A ground-state bootstrap for a spin-½ chain with XXZ, ZXX, XZZ, ZZX and X terms

Each site n ∈ ℤ has a spin ½, with Pauli matrices Xₙ, Yₙ, Zₙ, and

H = Σₙ [XₙXₙ₊₁Zₙ₊₂ + ZₙXₙ₊₁Xₙ₊₂ + 0.5 (XₙZₙ₊₁Zₙ₊₂ + ZₙZₙ₊₁Xₙ₊₂) − Xₙ].

Without a trial state, bound ⟨YₙYₙ₊₁⟩ and the energy per site, e, in every translation-invariant ground state.

Bounds are rounded outwards (lower ones down, upper ones up). Widths and percentages come from the printed bounds.

A ground state is stationary and no local operator A can lower its energy, so ⟨[H, A]⟩ = 0 and ⟨A†[H, A]⟩ ≥ 0. Here

[H, Xₙ] = 2i(Xₙ₋₂Xₙ₋₁Yₙ + 0.5Xₙ₋₂Zₙ₋₁Yₙ + 0.5Xₙ₋₁YₙZₙ₊₁ + 0.5Zₙ₋₁YₙXₙ₊₁ + YₙXₙ₊₁Xₙ₊₂ + 0.5YₙZₙ₊₁Xₙ₊₂),
[H, Yₙ] = 2i(−Zₙ − Xₙ₋₂Xₙ₋₁Xₙ − 0.5Xₙ₋₂Zₙ₋₁Xₙ + Zₙ₋₂Xₙ₋₁Zₙ + 0.5Zₙ₋₂Zₙ₋₁Zₙ − 0.5Xₙ₋₁XₙZₙ₊₁ + Xₙ₋₁ZₙZₙ₊₁ − 0.5Zₙ₋₁XₙXₙ₊₁ + Zₙ₋₁ZₙXₙ₊₁ − XₙXₙ₊₁Xₙ₊₂ − 0.5XₙZₙ₊₁Xₙ₊₂ + ZₙXₙ₊₁Zₙ₊₂ + 0.5ZₙZₙ₊₁Zₙ₊₂),
[H, Zₙ] = 2i(Yₙ − Zₙ₋₂Xₙ₋₁Yₙ − 0.5Zₙ₋₂Zₙ₋₁Yₙ − Xₙ₋₁YₙZₙ₊₁ − Zₙ₋₁YₙXₙ₊₁ − YₙXₙ₊₁Zₙ₊₂ − 0.5YₙZₙ₊₁Zₙ₊₂).

A semidefinite program over locally translation-invariant density matrices on four spins gives only ⟨YₙYₙ₊₁⟩ ≥ −1. Each line adds one equation, or the real part of one inequality, rescaled and with its strings translated to the origin. It was picked for its gain and brevity, from up to 12 violated ones tried at that step. Its value at the previous optimum and the program's new bound follow. Any last steps that gained almost nothing are left out.
- A = Z₁Y₂: ⟨X₁X₂ − 2Y₁Y₂ − 2Z₁X₂ + 2Z₁Z₂ + X₁X₃ − Z₁Z₃ + 2Z₁X₂X₃X₄ + 2Z₁X₂Y₃Y₄ + Z₁X₂Z₃X₄ − 2Z₁Z₂X₃Z₄ + Z₁Z₂Y₃Y₄ − Z₁Z₂Z₃Z₄⟩ = 0 (was 2.00), and still ⟨YₙYₙ₊₁⟩ ≥ −1.
- A = X₁Y₂: ⟨3X₁Z₂ − 2Z₁Z₂ + 2X₁X₃ − 2Z₁Z₃ + 2X₁X₂X₃X₄ − 2X₁X₂Y₃Y₄ + X₁X₂Z₃X₄ − 2X₁Z₂X₃Z₄ − X₁Z₂Y₃Y₄ − X₁Z₂Z₃Z₄⟩ = 0 (was −0.19), and still ⟨YₙYₙ₊₁⟩ ≥ −1.
- A = Y₁Z₂: ⟨X₁X₂ − 2X₁Z₂ − 2Y₁Y₂ + 2Z₁Z₂ + X₁X₃ − Z₁Z₃ + 2X₁X₂X₃Z₄ + X₁Z₂X₃Z₄ + 2Y₁Y₂X₃Z₄ + Y₁Y₂Z₃Z₄ − 2Z₁X₂Z₃Z₄ − Z₁Z₂Z₃Z₄⟩ = 0 (was 3.20), and now ⟨YₙYₙ₊₁⟩ ≥ −0.895.
- A = Y₁ + iZ₁: ⟨2X₁ + 2X₁Z₂ + 2Z₁X₂ + 2Z₁Z₂ + 2X₁Z₃ + 2Z₁X₃ − 5X₁X₂Z₃ − 2X₁Z₂Z₃ − 5Z₁X₂X₃ − 2Z₁Z₂X₃⟩ ≥ 2 (was −0.05), and now ⟨YₙYₙ₊₁⟩ ≥ −0.874.

Starting afresh from ⟨YₙYₙ₊₁⟩ ≤ 1:
- A = Y₁ + iZ₁: ⟨2X₁ + 2X₁Z₂ + 2Z₁X₂ + 2Z₁Z₂ + 2X₁Z₃ + 2Z₁X₃ − 5X₁X₂Z₃ − 2X₁Z₂Z₃ − 5Z₁X₂X₃ − 2Z₁Z₂X₃⟩ ≥ 2 (was 0.00), and now ⟨YₙYₙ₊₁⟩ ≤ 0.986.
- A = Y₁Z₂: ⟨X₁X₂ − 2X₁Z₂ − 2Y₁Y₂ + 2Z₁Z₂ + X₁X₃ − Z₁Z₃ + 2X₁X₂X₃Z₄ + X₁Z₂X₃Z₄ + 2Y₁Y₂X₃Z₄ + Y₁Y₂Z₃Z₄ − 2Z₁X₂Z₃Z₄ − Z₁Z₂Z₃Z₄⟩ = 0 (was −2.52), and now ⟨YₙYₙ₊₁⟩ ≤ 0.984.

Starting afresh from e ≤ 1.880:
- A = Y₁: ⟨2X₁ − 6X₁X₂Z₃ − 3X₁Z₂Z₃ − 6Z₁X₂X₃ − 3Z₁Z₂X₃⟩ ≥ 0 (was −9.29), and now e ≤ 0.659.
- A = Y₁Y₂ − 3Z₁Z₂: ⟨32X₁ − 20X₁X₂Z₃ − 10X₁Z₂Z₃ − 20Z₁X₂X₃ − 10Z₁Z₂X₃ − 6Z₁X₂X₄ − 3Z₁Z₂X₄ − 6X₁X₃Z₄ − 3X₁Z₃Z₄⟩ ≥ 0 (was −23.14), and now e ≤ 0.295.
- A = Y₁Y₂ + Z₁Z₂: ⟨4X₁X₂Z₃ + 2X₁Z₂Z₃ + 4Z₁X₂X₃ + 2Z₁Z₂X₃ − 2Z₁X₂X₄ − Z₁Z₂X₄ − 2X₁X₃Z₄ − X₁Z₃Z₄⟩ ≤ 0 (was 3.14), and now e ≤ 0.001.

The state may be averaged over complex conjugation and over the Pauli strings that commute with H, which settles many equations. With the remaining ones that fit the window (for single strings A within it), and the inequalities of all A on k adjacent spins, the bounds are as follows. Widths are those of e, relative to the estimate |e| ≈ 1.74027 from the trial state below.

spins | k | equations | ⟨YₙYₙ₊₁⟩ | e | width / |e| | time
3 | 1 | 1 | −1 to 1 | −2.434 to 0.246 | 154% | 0.06 s
4 | 2 | 5 | −0.824 to 0.937 | −1.879 to −0.187 | 97% | 0.1 s
5 | 3 | 22 | −0.637 to 0.576 | −1.7822 to −0.817 | 55% | 2 s
6 | 3 | 92 | −0.572 to 0.506 | −1.775 to −0.839 | 54% | 23 s

A matrix-product state of bond dimension 32 has ⟨YₙYₙ₊₁⟩ = 0.3671 and proves e ≤ −1.74027. On five spins:

conditions | ⟨YₙYₙ₊₁⟩
equations only | −0.850 to 0.920
equations, k = 1 | −0.793 to 0.892
equations, k = 2 | −0.726 to 0.852
equations, k = 3 | −0.637 to 0.576
e ≤ −1.74027 only | 0.094 to 0.532
equations, k = 3, e ≤ −1.74027 | 0.156 to 0.429

The interval from commutators, of width 1.213, is 2.8 times wider than the one from the trial energy, of width 0.438. On five spins positivity alone gives e ≥ −1.7836, and commutators raise that to −1.7822, closing about 3% of its gap to −1.74027. Without a trial state, the best bounds are −0.572 ≤ ⟨YₙYₙ₊₁⟩ ≤ 0.506 and −1.775 ≤ e ≤ −0.839. They come from the first table's row for six spins. The programs' certificates are not printed.